Two-photon Rabi model with a Kerr term: can a converged truncation be trusted?

A doublet (σz = ±1, σ₊ = σ₋† = |↑⟩⟨↓|) couples to an untruncated oscillator a. In units of a's quantum,
H = a†a + 2.5σz + 0.0002a†²a² + 0.45(a² + a†²)(σ₊ + σ₋).
Among the states that H connects to |0,↓⟩ (no quanta), the lowest level seems to settle when a few are kept. Is that plateau the sector's ground energy?

Bounds are rounded outwards (lower ones down, upper ones up). Gaps and percentages come from the printed numbers, and the percentage for the plateau is rounded up.

a²σ₊ annihilates |0,↓⟩, and a†²σ₊ and a†²σ₋ alternately generate |0,↓⟩, |2,↑⟩, |4,↓⟩, |6,↑⟩, |8,↓⟩, …. In this chain d(n) = ⟨n|H|n⟩ and β(n) = ⟨n−1|H|n⟩², counting sites from 0.
|4j,↓⟩: d(2j) = 4j − 2.5 + 0.0002(4j)(4j−1) = 0.0032j² + 3.9992j − 2.5, β(2j) = 0.2025(4j)(4j−1).
|4j+2,↑⟩: d(2j+1) = (4j+2) + 2.5 + 0.0002(4j+2)(4j+1) = 0.0032j² + 4.0024j + 4.5004, β(2j+1) = 0.2025(4j+2)(4j+1).
Thus d = −2.5, 4.5004, 1.5024, 8.506, 5.5112, 12.518, 9.5264, 16.5364, … and β = 0, 0.405, 2.43, 6.075, 11.34, 18.225, 26.73, 36.855, ….

Cut after sites 1, 2, 3, 4, 6 and 8, the chain gives the upper bounds −2.5573834, −2.5626424, −2.5635488, −2.5637071, −2.5637482 and −2.5637504.

Further along, a flat wave of alternating sign has about this energy:
n | (d(n) + d(n+1))/2 | β(n+1) | β(n+2) | mean d minus both √β
2 | 5.0042 | 6.075 | 11.34 | −0.828
4 | 9.0146 | 18.225 | 26.73 | −0.425
10 | 21.0842 | 93.555 | 111.78 | 0.839
20 | 41.3282 | 348.705 | 383.13 | 3.08
40 | 82.2962 | 1345.005 | 1411.83 | 8.05
100 | 209.0402 | 8221.905 | 8385.93 | 26.8
200 | 433.0802 | 32643.405 | 32969.43 | 70.8
400 | 929.1602 | 130086.405 | 130736.43 | 207

For any weight q > 0, a link can lower the energy by at most qψ(n)² + (β/q)ψ(n−1)², by a completed square. So H ≥ diag R, with R(n) = d(n) − q(n) − β(n+1)/q(n+1) and q(0) = 0. The weights q(2j) = 0.625(4j) and q(2j+1) = 0.625(4j+2) give
R(2j) = 0.0032j² + 3.9992j − 2.5 − 0.625(4j) − 0.324(4j+1) = 0.0032j² + 0.2032j − 2.824,
R(2j+1) = 0.0032j² + 4.0024j + 4.5004 − 0.625(4j+2) − 0.324(4j+3) = 0.0032j² + 0.2064j + 2.2784.
So the lowest energy is E ≥ R(0) = −2.824.

Now keep up to 9 sites exact. Beyond site 8, R(n) ≥ R(10) = −1.728 ≥ x = −2.56377, so there the pivots of H − x, eliminated inwards by p(n) = d(n) − x − β(n+1)/p(n+1), are at least q(n). From q(9) = 11.25, rounding down:
p(8): 16.11177 − 61.965/11.25 → 10.60377
p(7): 19.10017 − 48.6/10.60377 → 14.51689
p(6): 12.09017 − 36.855/14.51689 → 9.5514
p(5): 15.08177 − 26.73/9.5514 → 12.28322
p(4): 8.07497 − 18.225/12.28322 → 6.59123
p(3): 11.06977 − 11.34/6.59123 → 9.3493
p(2): 4.06617 − 6.075/9.3493 → 3.41638
p(1): 7.06417 − 2.43/3.41638 → 6.35289
p(0): 0.06377 − 0.405/6.35289 → 0.00001
All are positive, so E ≥ −2.56377. Each row below is a separate certificate, whose pivots keep more digits than the worked ones. With S = d(0) − E ≈ 0.0638:
last site kept | lower (pivots) | upper (chain cut there) | gap/S | time
1 | −2.618 (tail) | −2.557 | 0.96 | 3 ms
2 | −2.5667 | −2.5626 | 0.064 | 3 ms
3 | −2.56384 | −2.56354 | 0.0047 | 3 ms
5 | −2.563755 | −2.563740 | 2.4e-4 | 3 ms
6 | −2.5637536 | −2.5637482 | 8.5e-5 | 3 ms
8 | −2.56375073 | −2.56375040 | 5.2e-6 | 3 ms
(tail): set by the least R further out.

So the plateau is the lowest level, to within 0.0006% of S. The last trial state peaks on site 0, |0,↓⟩, with ⟨a†a⟩ ≈ 0.0293 and ⟨σz⟩ ≈ −0.980 (uncertified). The first bound is short by 408% of S.